The best order of 9 unequal inverse-square repellers in a linear harmonic trap

9 classical particles move on the x axis: 6 of kind A (charge q = 1, trap energy x²), 2 of kind B (charge q = 1, trap energy 1.5x²) and 1 of kind C (charge q = 3, trap energy 2x²). A pair at distance r adds qq′/r². Find the order in the ground state, and enclose its energy E₀.

Bounds, including the cost of other orders, are rounded outwards (lower ones down, upper ones up), and the closest rival's energy down and its slack up. Percentages come from the printed bounds.

Clusters first. Write each trap energy as kx²/2. The k total 22, so Lagrange's identity bounds the trap energy below by Σ_pairs kk′r²/44, and each pair can be minimized alone.
pair | number | energy | best r | minimum
AA | 15 | (1/11)r² + 1/r² | 1.821 | 0.6030
AB | 12 | (3/22)r² + 1/r² | 1.646 | 0.7385
AC | 6 | (2/11)r² + 3/r² | 2.015 | 1.4771
BB | 1 | (9/44)r² + 1/r² | 1.487 | 0.9045
BC | 2 | (3/11)r² + 3/r² | 1.821 | 1.8091
So E₀ ≥ 31.29. The sum of a triple's three such pair energies has the minimum (certified as below) AAA 2.216 (×20), ABA 2.393 (×30), AAC 4.264 (×15), ABB 2.822 (×6), ABC 4.564 (×12), BBC 5.307 (×1). Each pair lies in 7 triples, and dividing the total by 7 gives E₀ ≥ 36.72. The 126 clusters of 4, divided by 21, give 42.04. The 126 clusters of 5, divided by 35, give 46.81.

In a fixed order each pair energy is convex in x′ − x, so it lies above its tangent at trial positions, a constant force 2qq′/r³. The particles then decouple. With G the net force on one from the others, minimizing kx²/2 − Gx gives E ≥ E_trial − Σ (kx − G)²/(2k) for that whole order. Take AAAABBAAC at −2.8851, −2.1245, −1.4709, −0.8639, −0.2781, 0.2975, 0.8878, 1.5103, 2.4586. For each later particle, a row gives the distance, the pair energy and the force on that particle.
A₁ | 0.7606, 1.72857154, 4.5453 | 1.4142, 0.50000959, 0.7071 | 2.0212, 0.24478309, 0.2422 | 2.607, 0.14713566, 0.1129 | 3.1826, 0.09872699, 0.062 | 3.7729, 0.0702505, 0.0372 | 4.3954, 0.05176106, 0.0236 | 5.3437, 0.10505993, 0.0393
A₂ | 0.6536, 2.34086255, 7.163 | 1.2606, 0.62928212, 0.9984 | 1.8464, 0.29332455, 0.3177 | 2.422, 0.17047148, 0.1408 | 3.0123, 0.11020557, 0.0732 | 3.6348, 0.07569008, 0.0416 | 4.5831, 0.14282446, 0.0623
A₃ | 0.607, 2.71407983, 8.9426 | 1.1928, 0.70285338, 1.1785 | 1.7684, 0.31977094, 0.3617 | 2.3587, 0.17974408, 0.1524 | 2.9812, 0.1125169, 0.0755 | 3.9295, 0.19428831, 0.0989
A₄ | 0.5858, 2.91407862, 9.9491 | 1.1614, 0.7413723, 1.2767 | 1.7517, 0.32589713, 0.3721 | 2.3742, 0.17740481, 0.1494 | 3.3225, 0.27176359, 0.1636
B₅ | 0.5756, 3.01827238, 10.4874 | 1.1659, 0.73566043, 1.262 | 1.7884, 0.31265882, 0.3497 | 2.7367, 0.40055935, 0.2927
B₆ | 0.5903, 2.86981852, 9.7233 | 1.2128, 0.67986334, 1.1211 | 2.1611, 0.6423497, 0.5945
A₇ | 0.6225, 2.58060354, 8.2911 | 1.5708, 1.21584852, 1.5481
A₈ | 0.9483, 3.33602851, 7.0358
particle | G | kx | slack
A₁ | −5.7696 | −5.7702 | 9.0×10⁻⁸
A₂ | −4.2517 | −4.249 | 1.8×10⁻⁶
A₃ | −2.9395 | −2.9418 | 1.3×10⁻⁶
A₄ | −1.7277 | −1.7278 | 2.5×10⁻⁹
B₅ | −0.8336 | −0.8343 | 8.2×10⁻⁸
B₆ | 0.8897 | 0.8925 | 1.3×10⁻⁶
A₇ | 1.781 | 1.7756 | 7.3×10⁻⁶
A₈ | 3.0162 | 3.0206 | 4.8×10⁻⁶
C₉ | 9.8352 | 9.8344 | 8.0×10⁻⁸
The rows' pair energies sum to 2.94629836 + 3.76266081 + 4.22325344 + 4.43051645 + 4.46715098 + 4.19203156 + 3.79645206 + 3.33602851, and the trap adds 31.15456392. The minimum for AAAABBAAC is therefore in [62.308939, 62.308957].

trial for AAAABBAAC | lower | upper | gap/E₀
equal spacing 0.7 from −3.1, matched to the equilibrium | −10 | 66 | 122%
equilibrium rounded to 0.1 | 56.6 | 62.5 | 9.5%
equilibrium rounded to 0.01 | 62.14 | 62.32 | 0.29%
equilibrium rounded to 0.001 | 62.3067 | 62.3090 | 0.0037%
Measured from the final upper bound, the cluster bounds leave 50%, 41%, 33% and 25%.

The closest rival, AAAABBACA, taken at −2.8844, −2.1235, −1.4694, −0.8617, −0.2745, 0.3041, 0.9045, 1.7783, 2.8336, has the unbalanced forces 0.0004, −0.0008, −0.001, 0.0033, −0.0029, −0.002, 0.0016, 0.0025, −0.0012, so it can't go below its energy less its slack, 62.30998 − 0.00001 = 62.30997. Certifying all 128 orders (up to reflection) at their equilibria, in interval arithmetic, took 0.3 s. The table has the lowest 14 and the highest two.
rank | order | spacings | E, at least
1 | AAAABBAAC | 0.76, 0.65, 0.61, 0.59, 0.58, 0.59, 0.62, 0.95 | 62.308955
2 | AAAABBACA | 0.76, 0.65, 0.61, 0.59, 0.58, 0.60, 0.87, 1.06 | 62.30998
3 | AAAABBCAA | 0.76, 0.65, 0.61, 0.59, 0.59, 0.84, 0.92, 0.78 | 62.31329
4 | AAABBCAAA | 0.77, 0.66, 0.62, 0.59, 0.82, 0.85, 0.67, 0.76 | 62.584
5 | AAABBACAA | 0.77, 0.66, 0.62, 0.58, 0.59, 0.83, 0.92, 0.78 | 62.593
6 | AAABBAACA | 0.77, 0.66, 0.61, 0.58, 0.58, 0.59, 0.87, 1.05 | 62.598
7 | AAABBAAAC | 0.76, 0.66, 0.61, 0.58, 0.57, 0.58, 0.62, 0.94 | 62.601
8 | AAAAABBAC | 0.76, 0.65, 0.60, 0.58, 0.57, 0.58, 0.63, 0.96 | 62.627
9 | AAABABAAC | 0.76, 0.66, 0.61, 0.58, 0.57, 0.59, 0.62, 0.95 | 62.631
10 | AAABABACA | 0.76, 0.66, 0.61, 0.58, 0.58, 0.60, 0.87, 1.05 | 62.631
11 | AAABABCAA | 0.76, 0.66, 0.61, 0.58, 0.59, 0.84, 0.92, 0.78 | 62.633
12 | AAAAABBCA | 0.76, 0.65, 0.60, 0.58, 0.58, 0.59, 0.88, 1.06 | 62.643
13 | AAAABABAC | 0.76, 0.65, 0.61, 0.58, 0.57, 0.58, 0.63, 0.95 | 62.646
14 | AAAABABCA | 0.76, 0.65, 0.61, 0.59, 0.58, 0.59, 0.88, 1.06 | 62.659
127 | BAAAACAAB | 0.68, 0.62, 0.58, 0.58, 0.79, 0.82, 0.63, 0.68 | 69.93
128 | BAAACAAAB | 0.68, 0.62, 0.59, 0.80, 0.80, 0.59, 0.62, 0.68 | 69.94
The first equilibrium's energy is at most 62.308956. So 62.308955 ≤ E₀ ≤ 62.308956, and the ground state is AAAABBAAC. Any inequivalent order costs at least 0.0010 more, about 0.0016% of E₀.